Bounds on the magnetization of the Hubbard model of poly(2,5-thienylene ketone)

An infinite chain of C5H2OS units is modelled by one π orbital on each of the sites A, B, C, D, F (carbon); E (sulfur); G (carbonyl oxygen). Each cell's bonds, with the far end's cell offset in brackets, are of five types:
  α: A–B, C–D, with t = 2.6
  β: F–G, with t = 2.6
  γ: B–C, with t = 2.2
  δ: D–F, F–A(1), with t = 2.2
  ζ: A–E, D–E, with t = 1.7
Coordination numbers are 3 for A, D and F, 2 for B, C and E, and 1 for G.

  H = −Σ_bonds t T_ij + Σ_sites [(U/2) q_i² + ε q_i],

with T_ij = Σ_σ (c†_iσ c_jσ + h.c.) and q_i = n_i − Z_i. Here U = 6; ε = 0, Z = 1 on A, B, C, D and F; ε = 0, Z = 2 on E; ε = −2.4, Z = 1 on G. Energies are in eV. There are n = 8/7 electrons per site, or 8 per cell. Let m be twice the total Sᶻ per site, and e(m) the lowest energy per site at that m. How large can m be in a ground state, with and without a field term −b m?

Bounds are rounded outwards (lower ones down, upper ones up), the lines' intercepts down and trial values Φ up. Percentages come from the printed numbers, and the percentage of saturation is rounded up.

Lower bounds come from Anderson's argument. In a symmetry-averaged state equivalent terms have equal means, so one cell of H − μ Σ q_i − 2bSᶻ has the same mean as any cluster operator h with the same total coefficient for each type of term. That mean is at least the lowest level of h over all particle numbers, or the sum of these if several clusters share h. The equivalent sites are A ~ D and B ~ C. The coefficients are optimized on the sites C0 D0 F0 G0 (I) and A0 B0 C0 E0 (II), and then on A0 B0 C0 D0 E0 F0 G0 and A0 B0 C0 D0 E0 F0 A1, in 13 s a point. Sites are named by position, so B1 is site B of cell 1. Upper bounds are from matrix-product states of bond dimension up to 56. The gap between the two is given relative to the energy 1.802 that the lowest trial state gains over uncorrelated sites, filled at random so as to minimize just the on-site terms. These have energy 0.

At m = 1/7, with sites numbered from 1 as listed, the coefficients on four sites, at μ = 0.39 and b = 0.62, round to
  h on I = −2.31 T_12 − 2.6 T_34 − 4.4 T_23 + 3.35 q_2² + 1.01 q_1² + 3 q_3² + 3 q_4² − 2.79 q_4 + 0.38 q_2 − 0.11 q_1 − 0.39 q_3 − 2.4 Sᶻ_2 − 1.26 Sᶻ_1 − 1.24 Sᶻ_3 − 1.24 Sᶻ_4.
  h on II = −2.89 T_12 − 2.2 T_23 − 3.4 T_14 + 2.65 q_1² + 3.89 q_2² + 1.1 q_3² + 3 q_4² − 1.16 q_1 − 0.41 q_2 − 0.26 q_3 − 0.39 q_4 − 0.08 Sᶻ_1 − 1.39 Sᶻ_2 + 0.17 Sᶻ_3 − 1.24 Sᶻ_4.
With 0, 1, 2, … electrons the lowest levels are about 13.27, 3.43, −3.39, −8.08, −9.301, −9.295, −7.21, −1.84, 7.45 on I; 22.25, 10.49, 2.09, −3.65, −6.354, −6.354, −5.28, −1.13, 5.81 on II. The proved minima give e ≥ [−9.3014 − 6.3541 + 0.62]/7 ≥ −2.148.

At m = 5/7, the coefficients on four sites, at μ = 0.32 and b = 3.77, round to
  h on I = −1.44 T_12 − 2.6 T_34 − 4.4 T_23 + 1.76 q_2² + 0.9 q_1² + 3 q_3² + 3 q_4² − 2.72 q_4 − 1.55 q_2 − 0.09 q_1 − 0.32 q_3 − 9.32 Sᶻ_2 − 3.42 Sᶻ_1 − 7.54 Sᶻ_3 − 7.54 Sᶻ_4.
  h on II = −3.76 T_12 − 2.2 T_23 − 3.4 T_14 + 4.24 q_1² + 4.44 q_2² + 0.66 q_3² + 3 q_4² + 0.91 q_1 + 0.07 q_2 − 0.62 q_3 − 0.32 q_4 − 5.76 Sᶻ_1 − 9.7 Sᶻ_2 − 1.96 Sᶻ_3 − 7.54 Sᶻ_4.
The levels are about 13.34, 0.33, −8.83, −12.23, −13.910, −13.911, −11.43, −6.85, 3.98 on I; 21.62, 6.65, −4.45, −8.17, −10.271, −10.270, −9.80, −3.43, 9.70 on II. The proved minima give e ≥ [−13.9110 − 10.2711 + 3.77 × 5]/7 ≥ −0.762.

The table's other lower bounds, including all those on 7 sites, come from separate certificates that are not shown. Unless stated otherwise, what follows uses the better lower bound in each row. Full polarization is m = 6/7. Each certificate holds at every m, as a line of slope b below e(m).
m | lower bound, 4 sites | lower bound, 7 sites | upper bound | gap | the better bound's line
0 | −2.188 | −1.923 | −1.802 | 6.7% | −1.923
1/7 | −2.148 | −1.830 | −1.675 | 8.6% | −1.956 + 0.879m
2/7 | −2.005 | −1.668 | −1.512 | 8.7% | −2.139 + 1.648m
3/7 | −1.702 | −1.399 | −1.253 | 8.1% | −2.274 + 2.04m
4/7 | −1.278 | −1.033 | −0.968 | 3.6% | −2.709 + 2.932m
5/7 | −0.762 | −0.612 | −0.569 | 2.4% | −2.722 + 2.953m
6/7 | −0.189 | −0.179 | −0.168 | 0.61% | –
At full polarization any large enough b will do, so no line is listed.

Without a field, no line may lie above a trial energy at the ground state's m. Here the state with m = 0 reaches −1.802, so m ≤ (−1.802 + 1.956)/0.879 ≤ 0.18. That is 21% of saturation at most. By convexity and spin reversal e(0) is the minimum, so full polarization costs at least −0.179 + 1.802 = 1.623 and at most −0.168 + 1.923 = 1.755 eV per site. To beat the state with m = 4/7, saturation needs b ≥ (−0.179 + 0.968)/(2/7) ≥ 2.761.

In a field, m minimizes e − bm. A line a + sm and a trial value Φ of e − bm then require a + (s − b)m ≤ Φ.
  At b = 0.6 the state with m = 0 reaches −1.802, so m ≤ (−1.802 + 2.139)/(1.648 − 0.6) ≤ 0.33.
  At b = 1.2 the state with m = 2/7 reaches −1.854, so m ≤ (−1.854 + 2.709)/(2.932 − 1.2) ≤ 0.50.
  At b = 1.8 the state with m = 2/7 reaches −2.026, so m ≥ (−2.026 + 1.956)/(0.879 − 1.8) ≥ 0.07 and m ≤ (−2.026 + 2.709)/(2.932 − 1.8) ≤ 0.61.
  At b = 2.4 the state with m = 4/7 reaches −2.339, so m ≥ (−2.339 + 2.139)/(1.648 − 2.4) ≥ 0.26 and m ≤ (−2.339 + 2.722)/(2.953 − 2.4) ≤ 0.70.

Convexity also brackets the field that holds a given m between chords (lower limits under 0.01 are left out):
  m = 1/7: b ≤ (−0.968 + 1.830)/(3/7) ≤ 2.02
  m = 2/7: b ≥ (−1.668 + 1.802)/(2/7) ≥ 0.46 and b ≤ (−0.968 + 1.668)/(2/7) ≤ 2.45
  m = 3/7: b ≥ (−1.399 + 1.675)/(2/7) ≥ 0.96 and b ≤ (−0.168 + 1.399)/(3/7) ≤ 2.88
  m = 4/7: b ≥ (−1.033 + 1.512)/(2/7) ≥ 1.67 and b ≤ (−0.168 + 1.033)/(2/7) ≤ 3.03
  m = 5/7: b ≥ (−0.612 + 0.968)/(1/7) ≥ 2.49 and b ≤ (−0.168 + 0.612)/(1/7) ≤ 3.11